Moment hierarchy for the spin-1/2 Heisenberg model on a planar tiling (3².4²; 3.4⁴; 4⁴), J = (1, 0.2, 0.6, 0.6)

Spins 1/2 sit on an infinite planar tiling with the polygons (3².4²; 3.4⁴; 4⁴) around its vertices. Its 2D cell has ten sites (A1 to A4, B1 to B4, C1, C2), and C1(0,1) is C1 shifted by (0,1) cells. Each cell's 22 bonds form four symmetry classes:
class 1, J₁ = 1: B1–B2, B3–B4 (making dimers)
class 2, J₂ = 0.2: A1–C1, A1–C2, A2–C1(0,1), A2–C2, A3–C1, A3–C2(−1,0), A4–C1(1,1), A4–C2 (making a connected net)
class 3, J₃ = 0.6: A1–B1, A2–B3, A3–B4(−1,−1), A4–B2(1,0) (making dimers)
class 4, J₄ = 0.6: A1–B3(0,−1), A1–B4(0,−1), A2–B1, A2–B2, A3–B1, A3–B2, A4–B3, A4–B4 (making squares)
H = Σ J Sᵢ·Sⱼ counts each bond once, with ħ = 1. Bound the ground-state energy per site, e.

Bounds and proved ranges are rounded outwards (lower ends down, upper ends up). Gaps and percentages come from the printed numbers.

Let c₁, c₂, c₃, c₄ be the means of ⟨S·S⟩ over each class. Then e = 0.2 c₁ + 0.16 c₂ + 0.24 c₃ + 0.48 c₄. Squares give a first bound. Their four-spin terms cancel by S×S = iS, and an unbonded pair is given its extreme S·S.
Let S be A1's spin, and L₂ the sum over C1, C2, L₃ the spin of B1 and L₄ the sum over B3(0,−1), B4(0,−1). For U = −2.47 S − 0.34 L₂ − 0.5 L₃ − 0.35 L₄ + iS×(0.68 L₂ + L₃ + 0.7 L₄) and V = 1.23 + S·(0.68 L₂ + L₃ + 0.7 L₄),
  0 ≤ U†·U + V² = 6.088575 + 5.7868 S·L₂ + 7.87 S·L₃ + 5.929 S·L₄ + 0.4624 L₂² + 1.36 L₂·L₃ + 0.952 L₂·L₄ + L₃² + 1.4 L₃·L₄ + 0.49 L₄².
On average S·L₂ = 2c₂, S·L₃ = c₃, S·L₄ = 2c₄, L₂² ≤ 2, L₂·L₃ ≤ 0.5, L₂·L₄ ≤ 1, L₃² = 0.75, L₃·L₄ ≤ 0.5 and L₄² = 1.5 + 2c₁, so 0.98 c₁ + 11.5736 c₂ + 7.87 c₃ + 11.858 c₄ ≥ −10.830375.
Let S be B1's spin, and L₁ the spin of B2, L₃ the spin of A1 and L₄ the sum over A2, A3. For U = −1.93 S − 0.49 L₁ − 0.39 L₃ − 0.3 L₄ + iS×(L₁ + 0.76 L₃ + 0.6 L₄) and V = 0.97 + S·(L₁ + 0.76 L₃ + 0.6 L₄),
  0 ≤ U†·U + V² = 3.734575 + 5.7114 S·L₁ + 4.743 S·L₃ + 3.918 S·L₄ + 0.9901 L₁² + 1.5222 L₁·L₃ + 1.194 L₁·L₄ + 0.5853 L₃² + 0.918 L₃·L₄ + 0.36 L₄².
On average S·L₁ = c₁, S·L₃ = c₃, S·L₄ = 2c₄, L₁² = 0.75, L₁·L₃ ≤ 0.25, L₁·L₄ = 2c₄, L₃² = 0.75, L₃·L₄ ≤ 0.5 and L₄² ≤ 2, so 5.7114 c₁ + 4.743 c₃ + 10.224 c₄ ≥ −6.475675.
Multiplying by 0.01382 and 0.03091 and adding gives e ≥ −0.34984 + R, with the remainder R = 0.00992 c₁ + 0.00006 c₂ − 0.01537 c₃ + 0.0001 c₄ (rounded away from zero). Since c₁ ≥ −3/4, c₂ ≥ −3/4, c₃ ≤ 1/4 and c₄ ≥ −3/4, R ≥ −0.01141. So e ≥ −0.3613.

Any state bounds e from above. These repeat a unit along the given cell vectors, perhaps with commuting or disjoint gates on top, so that interval arithmetic can evaluate them on the infinite lattice.
optimized unit | repeated by | e ≤
20 unentangled spins | (1,0) (0,2) | −0.1769
20 spins with 44 commuting gates exp(−iθSᶻSᶻ), one a bond, in local axes | (1,0) (0,2) | −0.2453
two 10-site clusters | (1,0) (0,2) | −0.2364
two 10-site clusters joined by five 4-site gates | (1,0) (0,2) | −0.2573

The matrix ⟨P†Q⟩ over any list of operators is positive semidefinite in every state. A ground state averaged over symmetries keeps its energy, so entries can be equated under translations and 8 point operations, and many vanish or coincide by spin symmetries and time reversal. Optimizing over the remaining entries, or moments, is a semidefinite program, whose dual certificate is verified in interval arithmetic. Lists are centred on A1, B1 and C1, with 1 included, and reach is the sum of an operator's sites' distances from the centre, in bonds. For example, with A1, C1, B1 as sites 0 to 2, the matrix's real part, summed over components, includes
P \ Q | S₀ | S₁ | S₂ | iS₀×S₁ | iS₀×S₂
S₀ | 3/4 | c₂ | c₃ | −c₂ | −c₃
S₁ | c₂ | 3/4 | ⟨S₁·S₂⟩ | c₂ | 0
S₂ | c₃ | ⟨S₁·S₂⟩ | 3/4 | 0 | c₃
iS₀×S₁ | −c₂ | c₂ | 0 | 3/8 − (1/2)c₂ | (1/2)⟨S₁·S₂⟩
iS₀×S₂ | −c₃ | 0 | c₃ | (1/2)⟨S₁·S₂⟩ | 3/8 − (1/2)c₃

rung | operators added (how many at each centre) | moments | e ≥ | relative gap to −0.2573 | uncertified c₁, c₂, c₃, c₄ | seconds
1 | Sᵢ to reach 1 (6+5+5) | 12 | −0.5463 | 112% | −0.11, −0.68, −0.75, −0.49 | <0.1
2 | Sᵢ to reach 3 (30+27+29) | 78 | −0.5414 | 110% | −0.06, −0.68, −0.74, −0.51 | <0.1
3 | Sᵢ·Sⱼ on bonds to reach 4 (21+20+24) | 165 | −0.3797 | 48% | −0.26, −0.36, −0.64, −0.25 | <0.1
4 | Sᵢ×Sⱼ on bonds to reach 4 (21+20+24) | 332 | −0.3110 | 21% | −0.34, −0.30, −0.40, −0.20 | 0.1
5 | rank-2 SᵢSⱼ on bonds to reach 4 (21+20+24) | 332 | −0.3094 | 20% | −0.32, −0.30, −0.44, −0.19 | 0.1
6 | products of spins two steps apart to reach 3 (63+63+66) | 998 | −0.2993 | 16% | −0.26, −0.27, −0.45, −0.20 | 0.7
7 | three-spin products to reach 2 (40+24+24) | 1149 | −0.2921 | 14% | −0.24, −0.26, −0.45, −0.19 | 2
8 | Sᵢ·Sⱼ on bonds to reach 6 (49+47+48); Sᵢ×Sⱼ on bonds to reach 7 (80+74+84); rank-2 SᵢSⱼ on bonds to reach 6 (49+47+48); three-spin products to reach 4 (120+112+104) | 4480 | −0.2844 | 11% | −0.24, −0.26, −0.44, −0.18 | 38
Rank 2 is the symmetric traceless part of the tensor product, and pairs two steps apart get all three products. Three-spin products live on connected triples, as Sᵢ(Sⱼ·Sₖ) and Sᵢ·(Sⱼ×Sₖ). The levels of a three-arm star require 2c₂ + c₃ ≥ −1.25, but rungs 1, 2 and 3 have −2.11, −2.10 and −1.36. Rung 4 has −1.00.

Starting from rung 7's −0.2921, each group of operators is either dropped or extended by one shell, and the extensions' gains were used to choose rung 8:
operators | e ≥ if dropped | next reach (how many) | moments | e ≥ if extended
Sᵢ | −0.2986 | 4 (47+47+53) | 1697 | −0.2916
Sᵢ·Sⱼ on bonds | −0.2925 | 5 (43+40+48) | 1457 | −0.2912
Sᵢ×Sⱼ on bonds | −0.2976 | 5 (43+40+48) | 1763 | −0.2886
rank-2 SᵢSⱼ on bonds | −0.2921 | 5 (43+40+48) | 2071 | −0.2921
products of spins two steps apart | −0.2965 | 4 (177+150+186) | 2852 | −0.2906
three-spin products | −0.2993 | 3 (92+72+88) | 1487 | −0.2867
Dropping three-spin products costs most, 0.0072 or 21% of that rung's gap. Of the extensions that were run, that of three-spin products gains most, 0.0054 or 16% of that rung's gap. Adding Sᵢ·Sⱼ on bonds gained 0.1617 at first, but only 0.0004 of that is lost by dropping them now.

Rung 8 raises the −0.3613 worked out above to −0.2844, with a separate certificate that isn't printed. So −0.2844 ≤ e ≤ −0.2573, which is 0.0804 to 0.1075 below the unentangled state's −0.1769. Diagonalizing 20 sites with periods (1,0) (0,2) gives an uncertified −0.2761. Minimizing and maximizing a mean under rung 7 and e ≤ −0.2573 bounds it too.
symmetry-averaged mean | rung 8, uncertified | best trial state | proved range
c₁ | −0.241 | −0.144 | −0.631 to 0.244
c₂ | −0.258 | −0.227 | −0.362 to 0.021
c₃ | −0.445 | −0.404 | not run
c₄ | −0.183 | −0.198 | −0.427 to −0.006
S·S on A1–A2 (2 steps) | 0.112 | not run | −0.132 to 0.238
S·S on A1–B2 (2 steps) | 0.102 | not run | −0.264 to 0.247
S·S on A1–C1(1,0) (3 steps) | −0.156 | not run | ≥ −0.425
S·S on A1–B2(1,0) (3 steps) | −0.039 | not run | not run
S·S on A1–A1(1,0) (4 steps) | 0.058 | not run | not run

At other values of J₂, rung 7 and a state with commuting gates, its repeating unit and angles chosen afresh for each row, give these bounds, beside the rung's uncertified means:
J₂ | e ≥ | e ≤ | relative gap | c₁ | c₂ | c₃ | c₄ | S·S on A1–A2
−0.4 | −0.3129 | −0.2731 | 15% | −0.16 | 0.20 | −0.46 | −0.22 | 0.14
−0.2 | −0.2828 | −0.2403 | 18% | −0.18 | 0.17 | −0.48 | −0.21 | 0.12
0 | −0.2606 | −0.2152 | 21% | −0.18 | 0.00 | −0.52 | −0.21 | 0.11
0.4 | −0.3393 | −0.2883 | 18% | −0.32 | −0.32 | −0.40 | −0.16 | 0.12
0.6 | −0.3915 | −0.3345 | 17% | −0.33 | −0.33 | −0.38 | −0.16 | 0.14
1 | −0.4995 | −0.4346 | 15% | −0.33 | −0.34 | −0.35 | −0.16 | 0.16